Which operators carry a lower bound: two S–F σ bonds of sulfur tetrafluoride with its S–F5 bond stretched to 2.75 Å

Sulfur tetrafluoride (F₄S, SMILES FS(F)(F)F, with its heavy atoms numbered from the left), with its S–F5 bond stretched from 1.62 to 2.75 Å. Bond lengths in Å: F1–S 1.62. We keep 4 electrons in 4 atom-centred combinations of RHF/6-31G orbitals, and freeze the other 48. They are 1 = sp(F1→S), 2 = sp(S→F1), 3 = p(S→F5), 4 = p(F5→S).

Let a_p and b_p remove an up and a down electron from orbital p, and E_pq = a_p†a_q + b_p†b_q. Then H = Σ h_pq E_pq + ½ Σ (pq|rs) (E_pq E_rs − δ_qr E_ps) is defined by these rounded integrals, with h_pq = h_qp and (pq|rs) = (qp|rs) = (rs|pq). Any others are set to zero. That can drop small repulsion integrals, apart from their mean field, which we add to h. With that and the rounding, this H is only a model of the active space. Energies are in millihartree.
h11 = −2215, h22 = −1688, h33 = −1536, h44 = −1439, h12 = −422, h13 = −18, h14 = 4, h23 = −52, h24 = −12, h34 = −59
(11|11) = 1027, (11|22) = 433, (11|33) = 320, (11|44) = 174, (22|22) = 544, (22|33) = 440, (22|44) = 198, (33|33) = 479, (33|44) = 233, (44|44) = 811
(12|12) = 17, (13|13) = 2, (23|23) = 36, (34|34) = 5
(11|12) = 17, (11|13) = −2, (11|14) = −4, (11|23) = 10, (11|24) = 2, (11|34) = −10, (22|12) = 40, (22|13) = 2, (22|23) = 6, (22|34) = −2, (33|12) = 14, (33|23) = 10, (33|34) = 5, (44|23) = 8, (44|24) = 6, (44|34) = 13
(12|23) = 3

E₀ is the lowest energy of this finite-basis H for 4 electrons with total spin 0. ⟨H⟩ is linear in the moments γ_pq = ⟨E_pq⟩ and Γ(pq|rs) = ⟨E_pq E_rs⟩ − δ_qr γ_ps, the spin-free one- and two-electron reduced density matrices (RDMs). As H is real, we can take the state to be real, with γ_pq = γ_qp and Γ(pq|rs) = Γ(rs|pq) = Γ(qp|sr). Minimizing ⟨H⟩ over all values of the moments that meet a chosen set of necessary conditions is a semidefinite program, and gives a lower bound (the variational 2-RDM method, or bootstrap).

Our operators are the excitations E_pq, the triplet excitations M_pq = √6 b_p†a_q, the singlet pairs S_pq = b_q a_p + b_p a_q, the triplet pairs T_pq = √6 a_q a_p, the hole pairs S† and T†, and c_p = √2 a_p and c†. The square roots only clear fractions. Averaging a state over all directions of its spin leaves γ and Γ unchanged, so we always do so, for trial states too. Then γ and Γ determine the averages of our operators' products, through ⟨a_p†a_q⟩ = γ_pq/2, ⟨a_p†b_r†b_s a_q⟩ = [2Γ(pq|rs) + Γ(ps|rq)]/6 and ⟨a_p†a_r†a_s a_q⟩ = [Γ(pq|rs) − Γ(ps|rq)]/6, and the same with a and b exchanged.

The N-representability conditions that we impose are:
- Sum rules, two for the number of electrons and one for the total spin: Σ γ_pp = 4, Σ_r Γ(pq|rr) = 3γ_pq and Σ_r Γ(pr|rq) = 0.
- The square O†O has ⟨O†O⟩ ≥ 0 for every real combination O of the operators in a chosen basis, so that their moment matrix ⟨A†B⟩ is positive semidefinite. It has a block for each type of operator, and the constant 1 counts as type E. Complete blocks give the P (S, T), Q (S†, T†) and G (E, M) conditions.

For a cubic operator O, the three-body terms cancel in the anticommutator {O†, O} = O†O + OO†, which we take as its square. So ⟨{O†, O}⟩ ≥ 0 is one more condition on the same moments (Erdahl). Cubic operators in the basis get blocks of their own, with entries ⟨{A†, B}⟩. The blocks Ec and Ma hold the products E_pq c_r (spin 1/2) and M_pq a_r (spin 3/2), and if complete they give the T2 condition. Sc and Ta hold S_pq c_r (spin 1/2) and T_pq a_r (spin 3/2), and give T1. Not all are independent, as S_pq c_r + S_qr c_p + S_rp c_q = 0.

This H is small enough to diagonalize, so we do that first. To make a trial state, we take the main kets of the exact lowest state, and optimize and round their amplitudes. This trial state, which we don't normalize, gives an upper bound. In its kets, pq creates the singlet pair a_p†b_q† + a_q†b_p†, and pp creates a_p†b_p†.
ψ = 500|11 34⟩ + 398|12 34⟩ + 193|22 34⟩ + 173|11 44⟩ + 139|12 44⟩ + 132|11 33⟩ + 93|12 33⟩ + 73|22 44⟩ + 41|22 33⟩ − 27|14 33⟩ + 17|14 23⟩ − 14|14 22⟩ − 14|24 33⟩ + 13|11 24⟩ − 8|13 22⟩ + 7|11 23⟩ + 7|13 44⟩ + 4|23 44⟩
Its energy is U ≈ −5800.492, and its correlation energy, counted from the determinant of its most occupied natural orbitals, is 126. The orbitals hold 1.36, 0.64, 0.97 and 1.03 electrons. By the gap we mean U minus the lower bound, and by a gain or loss a rise or fall of the lower bound. We also use E₀ to judge our progress and decide when to stop.

With every linear and quadratic operator in the basis the gap is 0.942, and we keep those throughout. We start with all 116 cubic operators as well. The bound is then −5800.509, and the gap is 0.017. The question is which of our operators the bound needs, if we let the gap grow to a limit of about 0.53. Choices are made before rounding, and ties or very near ties are broken arbitrarily. Gains, losses and computed bounds follow from the rounded gaps, so a very small gain or loss shows as zero. Moments, matrix entries, weights and other diagnostics are each rounded from unrounded values, so they can disagree in the last digits, or show as zero when small. Numbers are computed in floating point unless they are called proved. Proved bounds are rounded outwards, and the windows between them come from the printed numbers, as do percentages. By the minimizer we mean the optimal moments, taken near their analytic centre if they aren't unique.

block | operators | gap without it | gap with no other cubic block
Ec | 64 | 0.045 | 0.018
Ma | 24 | 0.017 | 0.045
Sc | 24 | 0.017 | 0.045
Ta | 4 | 0.017 | 0.942

To make the search smaller, we first try removing each whole block, largest first, and do so unless the total loss would be too great. That removes blocks Ec, Ma and Ta, which leaves a gap of 0.045. We then try removing each operator in turn, and drop S13c4, S14c2, S14c3, S23c1, S23c4, S33c1, S33c4 and S44c3, which add little. That leaves a gap of 0.046. From here we remove one operator at a time. Removing an operator is like adding an infinite ε to its diagonal entry in the moment matrix. As ε grows, the bound falls at the rate Z, the operator's diagonal entry in the certificate's Gram matrix. But Z shrinks as other operators take over, at first over the range r = −Z/(dZ/dε). So Zr is a rough guide to the loss. It is usually too low, and far too low if the others can't take over fully. One extra solve gives Z and r for every operator, from the interior-point solver's Hessian on the central path at a barrier weight of gap/200. The first time, we try every removal by solving again. After that we try the four with the least Zr, five at random, and those that lost least when last tried. We take the one that loses least, and the tables show it with a random sample of the others that we tried.

With 16 operators left, the gap is 0.046. We try 16 removals, and show 9.
operator | Z | r | Zr | loss
S11c3 | 27 | 0.00021 | 0.006 | 0.008
S11c4 | 5.9 | 0.00010 | 0.001 | 0.002
S12c3 | 64 | 0.00090 | 0.058 | 0.076
S12c4 | 6.9 | 0.00013 | 0.001 | 0.004
S22c1 | 54 | 0.00056 | 0.030 | 0.037
S22c3 | 26 | 0.00021 | 0.005 | 0.018
S24c1 | 24 | 0.000063 | 0.002 | 0.003
S34c1 | 0.40 | 0.056 | 0.022 | 0.041
S44c2 | 30 | 0.011 | 0.33 | 0.039
We remove S11c4, which takes three electrons from sp(F1→S) and p(F5→S). That makes S12c4 matter more: its loss rises from 0.004 to 0.016.

With 15 operators left, the gap is 0.048. We try 10 removals, and show 8.
operator | Z | r | Zr | loss
S11c2 | 48 | 0.00043 | 0.021 | 0.028
S12c4 | 9.0 | 0.00070 | 0.006 | 0.016
S22c4 | 0.039 | 0.62 | 0.024 | 0.038
S24c1 | 32 | 0.00019 | 0.006 | 0.017
S24c3 | 39 | 0.00034 | 0.013 | 0.018
S33c2 | 18 | 0.016 | 0.29 | 0.039
S34c2 | 13 | 0.0011 | 0.014 | 0.021
S44c2 | 30 | 0.014 | 0.42 | 0.045
We remove S12c4, which takes three electrons from sp(F1→S), sp(S→F1) and p(F5→S). That makes S13c2 matter more: its loss rises from 0.046 to 0.150.
The new minimizer has Γ(13|43) = 0.0082 (0.0075 in ψ; coefficient 0 in ⟨H⟩) and Γ(14|44) = −0.0129 (−0.0120 in ψ; coefficient 0 in ⟨H⟩). For A = S24c1, B = S12c4, C = S33c2 and D = S44c2,
⟨{A†, A}⟩ = 4 − 2γ11 − 2γ22 − 2γ44 + Γ(11|22) + Γ(11|44) + 2Γ(22|44) + 2Γ(24|42) = 0.5789
⟨{A†, B}⟩ = −2 + γ11 + γ22 + γ44 − Γ(11|22) − Γ(12|21) + Γ(14|41) − Γ(22|44) − Γ(24|42) = −1.0846, ⟨{B†, B}⟩ = 4 − 2γ11 − 2γ22 − 2γ44 + 2Γ(11|22) + Γ(11|44) + 2Γ(12|21) + Γ(22|44) = 2.0482
⟨{A†, C}⟩ = −2Γ(13|43) = −0.0165, ⟨{B†, C}⟩ = −2Γ(13|43) = −0.0165, ⟨{C†, C}⟩ = 8 − 4γ22 − 8γ33 + 4Γ(22|33) + 4Γ(33|33) = 0.3688
⟨{A†, D}⟩ = 2γ14 + 2Γ(12|24) − 2Γ(14|44) = −0.0006, ⟨{B†, D}⟩ = 2γ14 − 2Γ(12|24) − 2Γ(14|22) − 2Γ(14|44) = −0.0152, ⟨{C†, D}⟩ = 4Γ(34|34) = 0.3195, ⟨{D†, D}⟩ = 8 − 4γ22 − 8γ44 + 4Γ(22|44) + 4Γ(44|44) = 0.315
So O = A + 0.53B + 0.35C − 0.3D has ⟨{O†, O}⟩ = −0.0015, against 0.0011 in ψ.

With 14 operators left, the gap is 0.064. We try 9 removals.
operator | Z | r | Zr | loss
S11c3 | 9.4 | 0.00037 | 0.003 | 0.017
S13c2 | 198 | 0.0013 | 0.26 | 0.150
S22c1 | 75 | 0.0015 | 0.11 | 0.106
S22c3 | 9.2 | 0.00039 | 0.004 | 0.034
S24c1 | 0.15 | 0.063 | 0.009 | 0.015
S24c3 | 12 | 0.00052 | 0.006 | 0.008
S34c1 | 0.48 | 0.17 | 0.082 | 0.081
S34c2 | 4.5 | 0.0017 | 0.008 | 0.020
S44c1 | 1.1 | 0.015 | 0.017 | 0.040
We remove S24c3, which takes three electrons from sp(S→F1), p(S→F5) and p(F5→S). That makes S12c3 matter more: its loss rises from 0.277 to 0.491.

With 13 operators left, the gap is 0.072. We try 9 removals, and show 8.
operator | Z | r | Zr | loss
S11c3 | 10 | 0.00046 | 0.005 | 0.012
S13c2 | 216 | 0.0033 | 0.71 | 0.348
S22c3 | 10 | 0.00049 | 0.005 | 0.028
S24c1 | 0.12 | 0.061 | 0.007 | 0.019
S34c1 | 0.51 | 0.40 | 0.20 | 0.098
S34c2 | 0.22 | 0.28 | 0.062 | 0.039
S44c1 | 0.64 | 0.027 | 0.017 | 0.035
S44c2 | 28 | 0.016 | 0.45 | 0.084
We remove S11c3, which takes three electrons from sp(F1→S) and p(S→F5). That makes S13c2 matter more: its loss rises from 0.348 to 0.528.

With 12 operators left, the gap is 0.084. We try 9 removals, and show 5.
operator | Z | r | Zr | loss
S11c2 | 26 | 0.00023 | 0.006 | 0.073
S22c1 | 70 | 0.0020 | 0.14 | 0.128
S24c1 | 0.028 | 0.22 | 0.006 | 0.011
S34c1 | 0.51 | 0.36 | 0.18 | 0.141
S44c1 | 0.70 | 0.025 | 0.018 | 0.035
We remove S24c1, which takes three electrons from sp(F1→S), sp(S→F1) and p(F5→S).

With 11 operators left, the gap is 0.095. We try 6 removals.
operator | Z | r | Zr | loss
S11c2 | 26 | 0.00031 | 0.008 | 0.085
S22c4 | 0.035 | 0.73 | 0.026 | 0.051
S33c2 | 12 | 0.011 | 0.13 | 0.057
S34c1 | 0.52 | 0.38 | 0.20 | 0.143
S34c2 | 0.21 | 0.23 | 0.048 | 0.044
S44c1 | 0.58 | 0.027 | 0.016 | 0.033
We remove S44c1, which takes three electrons from sp(F1→S) and p(F5→S).
The new minimizer has Γ(12|34) = 0.525 (0.517 in ψ; coefficient 0 in ⟨H⟩) and Γ(11|34) = 0.757 (0.751 in ψ; coefficient −20 in ⟨H⟩, counting every term with this moment). For A = S44c2, B = S44c1, C = S34c1 and D = S34c2,
⟨{A†, A}⟩ = 8 − 4γ22 − 8γ44 + 4Γ(22|44) + 4Γ(44|44) = 0.3185
⟨{A†, B}⟩ = −4γ12 + 4Γ(12|44) = 0.1072, ⟨{B†, B}⟩ = 8 − 4γ11 − 8γ44 + 4Γ(11|44) + 4Γ(44|44) = 0.3642
⟨{A†, C}⟩ = 2Γ(12|34) = 1.0503, ⟨{B†, C}⟩ = −4γ34 + 2Γ(11|34) + 4Γ(34|44) = 0.6049, ⟨{C†, C}⟩ = 4 − 2γ11 − 2γ33 − 2γ44 + Γ(11|33) + Γ(11|44) + 2Γ(33|44) + 2Γ(34|43) = 3.649
⟨{A†, D}⟩ = −4γ34 + 2Γ(22|34) + 4Γ(34|44) = −0.224, ⟨{B†, D}⟩ = 2Γ(12|43) = 0.971, ⟨{C†, D}⟩ = −2γ12 + Γ(12|33) + Γ(12|44) = 0.000, ⟨{D†, D}⟩ = 4 − 2γ22 − 2γ33 − 2γ44 + Γ(22|33) + Γ(22|44) + 2Γ(33|44) + 2Γ(34|43) = 3.65
So O = A + 0.8B − 0.42C − 0.15D has ⟨{O†, O}⟩ = −0.0057, against 0.016 in ψ.

With 10 operators left, the gap is 0.128. We try 5 removals.
operator | Z | r | Zr | loss
S11c2 | 41 | 0.00050 | 0.021 | 0.085
S22c4 | 0.037 | 0.74 | 0.027 | 0.054
S33c2 | 7.0 | 0.0024 | 0.017 | 0.026
S34c1 | 0.42 | 0.68 | 0.29 | 0.138
S34c2 | 0.047 | 0.10 | 0.005 | 0.012
We remove S34c2, which takes three electrons from sp(S→F1), p(S→F5) and p(F5→S).

With 9 operators left, the gap is 0.140. We try 7 removals, and show 5.
operator | Z | r | Zr | loss
S12c3 | 66 | 0.15 | 10 | 0.579
S22c3 | 0.20 | 0.30 | 0.060 | 0.109
S22c4 | 0.035 | 0.74 | 0.026 | 0.049
S33c2 | 1.8 | 0.029 | 0.052 | 0.070
S44c2 | 11 | 0.016 | 0.18 | 0.093
We remove S22c4, which takes three electrons from sp(S→F1) and p(F5→S).
The new minimizer has Γ(23|32) = −0.3407 (−0.3383 in ψ; coefficient 36 in ⟨H⟩). For A = S13c2, B = S12c3, C = S22c4 and D = S34c1,
⟨{A†, A}⟩ = 4 − 2γ11 − 2γ22 − 2γ33 + Γ(11|22) + 2Γ(11|33) + 2Γ(13|31) + Γ(22|33) = 0.58242
⟨{A†, B}⟩ = −2 + γ11 + γ22 + γ33 − Γ(11|22) − Γ(11|33) − Γ(12|21) − Γ(13|31) + Γ(23|32) = −1.09133, ⟨{B†, B}⟩ = 4 − 2γ11 − 2γ22 − 2γ33 + 2Γ(11|22) + Γ(11|33) + 2Γ(12|21) + Γ(22|33) = 2.04707
⟨{A†, C}⟩ = −2Γ(12|34) − 2Γ(14|32) = −0.5425, ⟨{B†, C}⟩ = 2Γ(12|34) = 1.052, ⟨{C†, C}⟩ = 8 − 8γ22 − 4γ44 + 4Γ(22|22) + 4Γ(22|44) = 1.92
⟨{A†, D}⟩ = γ24 + Γ(12|41) − Γ(23|34) − Γ(24|33) = −0.0483, ⟨{B†, D}⟩ = γ24 − Γ(11|24) − Γ(12|41) − Γ(23|34) − Γ(24|33) = 0.002, ⟨{C†, D}⟩ = −2Γ(12|32) = −0.04, ⟨{D†, D}⟩ = 4 − 2γ11 − 2γ33 − 2γ44 + Γ(11|33) + Γ(11|44) + 2Γ(33|44) + 2Γ(34|43) = 3.65
So O = A + 0.54B − 0.013C + 0.01D has ⟨{O†, O}⟩ = −0.00020, against 0.000081 in ψ.

With 8 operators left, the gap is 0.189. We try 7 removals.
operator | Z | r | Zr | loss
S11c2 | 43 | 0.00049 | 0.021 | 0.096
S13c2 | 228 | 0.017 | 3.9 | 0.536
S22c1 | 47 | 0.0014 | 0.066 | 0.131
S22c3 | 0.18 | 0.31 | 0.056 | 0.121
S33c2 | 1.9 | 0.031 | 0.059 | 0.077
S34c1 | 0.45 | 0.65 | 0.29 | 0.179
S44c2 | 12 | 0.016 | 0.19 | 0.105
We remove S33c2, which takes three electrons from sp(S→F1) and p(S→F5).
The new minimizer has Γ(12|34) = 0.540 (0.517 in ψ; coefficient 0 in ⟨H⟩). For A = S44c2, B = S33c2 and C = S34c1,
⟨{A†, A}⟩ = 8 − 4γ22 − 8γ44 + 4Γ(22|44) + 4Γ(44|44) = 0.3203
⟨{A†, B}⟩ = 4Γ(34|34) = 0.322, ⟨{B†, B}⟩ = 8 − 4γ22 − 8γ33 + 4Γ(22|33) + 4Γ(33|33) = 0.37
⟨{A†, C}⟩ = 2Γ(12|34) = 1.081, ⟨{B†, C}⟩ = 2Γ(12|43) = 0.989, ⟨{C†, C}⟩ = 4 − 2γ11 − 2γ33 − 2γ44 + Γ(11|33) + Γ(11|44) + 2Γ(33|44) + 2Γ(34|43) = 3.65
So O = A − 0.3B − 0.2C has ⟨{O†, O}⟩ = −0.0073, against 0.0041 in ψ.

With 7 operators left, the gap is 0.266. We try 7 removals.
operator | Z | r | Zr | loss
S11c2 | 33 | 0.00037 | 0.012 | 0.064
S12c3 | 63 | 0.050 | 3.2 | 0.537
S13c2 | 221 | 0.014 | 3.1 | 0.552
S22c1 | 41 | 0.00085 | 0.035 | 0.119
S22c3 | 0.16 | 0.22 | 0.035 | 0.095
S34c1 | 0.29 | 0.18 | 0.052 | 0.123
S44c2 | 2.5 | 0.012 | 0.030 | 0.037
We remove S44c2, which takes three electrons from sp(S→F1) and p(F5→S).
The new minimizer has Γ(12|34) = 0.546 (0.517 in ψ; coefficient 0 in ⟨H⟩). For A = S44c2 and B = S34c1,
⟨{A†, A}⟩ = 8 − 4γ22 − 8γ44 + 4Γ(22|44) + 4Γ(44|44) = 0.319
⟨{A†, B}⟩ = 2Γ(12|34) = 1.091, ⟨{B†, B}⟩ = 4 − 2γ11 − 2γ33 − 2γ44 + Γ(11|33) + Γ(11|44) + 2Γ(33|44) + 2Γ(34|43) = 3.65
So O = A − 0.3B has ⟨{O†, O}⟩ = −0.0071, against 0.022 in ψ.

With 6 operators left, the gap is 0.303. We try 6 removals.
operator | Z | r | Zr | loss
S11c2 | 57 | 0.00060 | 0.034 | 0.052
S12c3 | 62 | 0.066 | 4.1 | 0.536
S13c2 | 217 | 0.019 | 4.1 | 0.544
S22c1 | 47 | 0.0011 | 0.052 | 0.112
S22c3 | 0.18 | 0.28 | 0.050 | 0.104
S34c1 | 0.047 | 6.6 | 0.31 | 0.351
We remove S11c2, which takes three electrons from sp(F1→S) and sp(S→F1).
The new minimizer has this moment matrix. For A = S22c1, B = S11c2, C = S22c3 and D = S34c1,
⟨{A†, A}⟩ = 8 − 4γ11 − 8γ22 + 4Γ(11|22) + 4Γ(22|22) = 0.0065
⟨{A†, B}⟩ = 4γ12 − 4Γ(11|12) − 4Γ(12|22) = −0.0003, ⟨{B†, B}⟩ = 8 − 8γ11 − 4γ22 + 4Γ(11|11) + 4Γ(11|22) = 0.0032
⟨{A†, C}⟩ = −4γ13 + 4Γ(13|22) = −0.110, ⟨{B†, C}⟩ = −4Γ(12|13) = −0.031, ⟨{C†, C}⟩ = 8 − 8γ22 − 4γ33 + 4Γ(22|22) + 4Γ(22|33) = 1.96
⟨{A†, D}⟩ = 4Γ(23|24) = −0.033, ⟨{B†, D}⟩ = −2Γ(13|24) − 2Γ(14|23) = −0.041, ⟨{C†, D}⟩ = −2Γ(12|42) = −0.01, ⟨{D†, D}⟩ = 4 − 2γ11 − 2γ33 − 2γ44 + Γ(11|33) + Γ(11|44) + 2Γ(33|44) + 2Γ(34|43) = 3.65
So O = A + 0.6B + 0.07C + 0.02D has ⟨{O†, O}⟩ = −0.0020, against 0.0018 in ψ.

With 5 operators left, the gap is 0.355. We try 5 removals.
operator | Z | r | Zr | loss
S12c3 | 57 | 0.027 | 1.5 | 0.584
S13c2 | 200 | 0.0077 | 1.5 | 0.583
S22c1 | 51 | 0.0033 | 0.17 | 0.060
S22c3 | 0.18 | 0.65 | 0.12 | 0.059
S34c1 | 0.046 | 4.7 | 0.22 | 0.302
We remove S22c3, which takes three electrons from sp(S→F1) and p(S→F5).
The new minimizer has this moment matrix. For A = S22c1 and B = S22c3,
⟨{A†, A}⟩ = 8 − 4γ11 − 8γ22 + 4Γ(11|22) + 4Γ(22|22) = 0.0061
⟨{A†, B}⟩ = −4γ13 + 4Γ(13|22) = −0.117, ⟨{B†, B}⟩ = 8 − 8γ22 − 4γ33 + 4Γ(22|22) + 4Γ(22|33) = 1.96
So O = A + 0.06B has ⟨{O†, O}⟩ = −0.00088, against 0.00035 in ψ.

We stop at four operators, the fewest that we set out to keep. The cheapest further removal, of S22c1, would leave a gap of 0.419. We end with these 4 cubic operators, for which the bound is −5800.906 and the gap is 0.414:
Block Sc: S12c3, S13c2, S22c1, S34c1

Losses don't add. Two operators that can stand in for each other lose more together than the sum, and two that need each other lose less. We try all 6 pairs that share an orbital or a block:
A | B | without A | without B | without both
S12c3 | S13c2 | 0.528 | 0.528 | 0.528
S12c3 | S22c1 | 0.528 | 0.005 | 0.528
S12c3 | S34c1 | 0.528 | 0.243 | 0.528
S13c2 | S22c1 | 0.528 | 0.005 | 0.528
S13c2 | S34c1 | 0.528 | 0.243 | 0.528
S22c1 | S34c1 | 0.005 | 0.243 | 0.244

For comparison, a greedy search upwards from no cubic operators picks these, with the gap after each: M11a4 and M22a4 → 0.658; M32a3 → 0.416; M21a3 → 0.354.

The dual solution is a certificate: it writes ⟨H⟩ as the bound plus nonnegative terms, such as weighted squares. A term's slack is its value in ψ, so the slacks add up to the gap and show where the bound, or ψ, falls short. In a tight certificate, an operator's square can therefore have a large weight only if the operator nearly annihilates ψ. A certificate's split into squares isn't unique, so squares that we quote in different places can come from different splits.

The sum-of-squares certificate for the conditions that we chose, rounded to rational numbers and verified in exact arithmetic, proves E₀ ≥ −5800.906. These are some of its main squares:
weight | operator | slack
371 | E11 − 0.48 E12 + 0.23 E22 − 1.23 + … | 0.038
216 | E22 + 0.64 E12 − 0.25 E21 − 1.17 + … | 0.034
111 | S11† + 0.7 S12† + 0.16 S22† + 0.03 S13† + … | 0.013
41 | S12 − 0.91 S22 − 0.43 S11 + … | 0.029
26 | S12† + 0.78 S22† + 0.09 S33† + 0.08 S23† + … | 0.015
211 | S13c2 + 0.53 S12c3 + … | 0.050
The operator S12 − 0.7 S11 takes an electron from the antibonding combination of sp(S→F1) and sp(F1→S), φ2 − 0.7φ1 (where φ_p is orbital p), which holds only 0.019 electrons. So its square averages to only 0.011 in ψ, against 1.0 for S12 alone.
The operator S12† + 0.7 S22† puts an electron into the bonding combination of sp(F1→S) and sp(S→F1), φ1 + 0.7φ2, which already holds 1.98 electrons. So its square averages to only 0.013 in ψ, against 1.0 for S12† alone.
To see why S13c2 and S12c3 go together, note that (S13c2)†|12 34⟩ = −0.5 (S12c3)†|12 34⟩ and (S13c2)†|14 23⟩ = −0.5 (S12c3)†|12 34⟩. In ψ, |12 34⟩ and |14 23⟩ have amplitudes 398 and 17, so they cancel in the adjoint of S13c2 + 0.52 S12c3. Its square averages to 0.0010 in ψ, against 0.58 for S13c2 alone.

With the trial state, we have proved −5800.906 ≤ E₀ ≤ −5800.491, a window of 0.415, or 0.33% of ψ's correlation energy. Our earlier diagonalization gave E₀ ≈ −5800.509, so the lower bound is off by 0.397 and the upper by 0.018.